Ground state of 10 particles with the Coulomb repulsion 1/r in a hard-walled disc

10 identical classical particles are confined to the disc ρ ≤ 1 in 2 dimensions. Each of the 45 pairs adds v = 1/r, with r the straight-line distance. Enclose the lowest energy E₀ over all configurations.

Bounds are rounded outwards (lower ones down, upper ones up). Gaps come from the printed bounds.

The tangent in r² at r = 1.49 gives v ≥ 1.0067 − 0.15116r² (rounded outwards). All points lie in a ball of squared radius 1, so Σ_pairs r² ≤ 100, and E₀ ≥ 30.18. A regular 10-gon at ρ = 1 has the distances 0.618, 1.176, 1.618, 1.902, 2. Unrounded, they give v = 1.61803, 0.850651, 0.618034, 0.525731, 0.500000, so E₀ ≤ 38.6245.

The best of 600 numerical descents (10 mirror lines), with its particles grouped by ρ, and with distances and energies from the unrounded positions:
particles | ρ | azimuths φ (°) | nearest r | Σv within
10 | 1 | 0 36 72 108 144 180 216 252 288 324 | 0.618 | 38.6245
The total, verified and rounded up, gives E₀ ≤ 38.6245.

Let K(x, x′) = Σ_m K_m(ρ, ρ′) cos m(φ − φ′). If each K_m is a positive semidefinite form in a few functions of ρ, then Σ_ij K, with i = j included, is a sum of squares. Subtracting it and sharing the one-body terms among the pairs gives E₀ ≥ 45 min [v − 2K(x, x′) + W(x) + W(x′)] with W = −K(x, x)/9. With functions adapted to the trial configuration above, a semidefinite program picks K at sampled positions, and the minimum is then bounded rigorously on small cells that cover all positions. Its dual, the relaxed optimum, is a pair distribution that no configuration need have. The table gives its (uncertified) particle count and mean ρ. Gaps are relative to 10a|v′(a)| = 16.2, with a = 0.618 the median nearest distance.
functions for m = 0, 1, … | relaxed optimum | lower bound | gap | seconds
3 1 1 | 10 at 1 | 33.95 | 29% | 6.6
3 2 1 1 1 | 10 at 1 | 37.31 | 8.1% | 6.1
4 3 2 2 2 1 1 1 | 10 at 1 | 38.5692 | 0.34% | 7.5
6 4 4 3 3 2 2 2 1 1 1 1 | 10 at 1 | 38.6227 | 0.011% | 8.8

A harmonic costs nothing on a thin ring where its own sum vanishes. On the trial's largest row, the unrounded angles give Σ_ij cos m(φ − φ′) = 0, 0, 0, 0, 0, 0, 0, 0, 0, 100, 0 for m = 1 to 11. Most of the best kernel's gap of 0.0018 is lost in passing from sampled positions to whole cells.

In all, 38.6227 ≤ E₀ ≤ 38.6245, a gap of 0.011% against the tangent's 52%.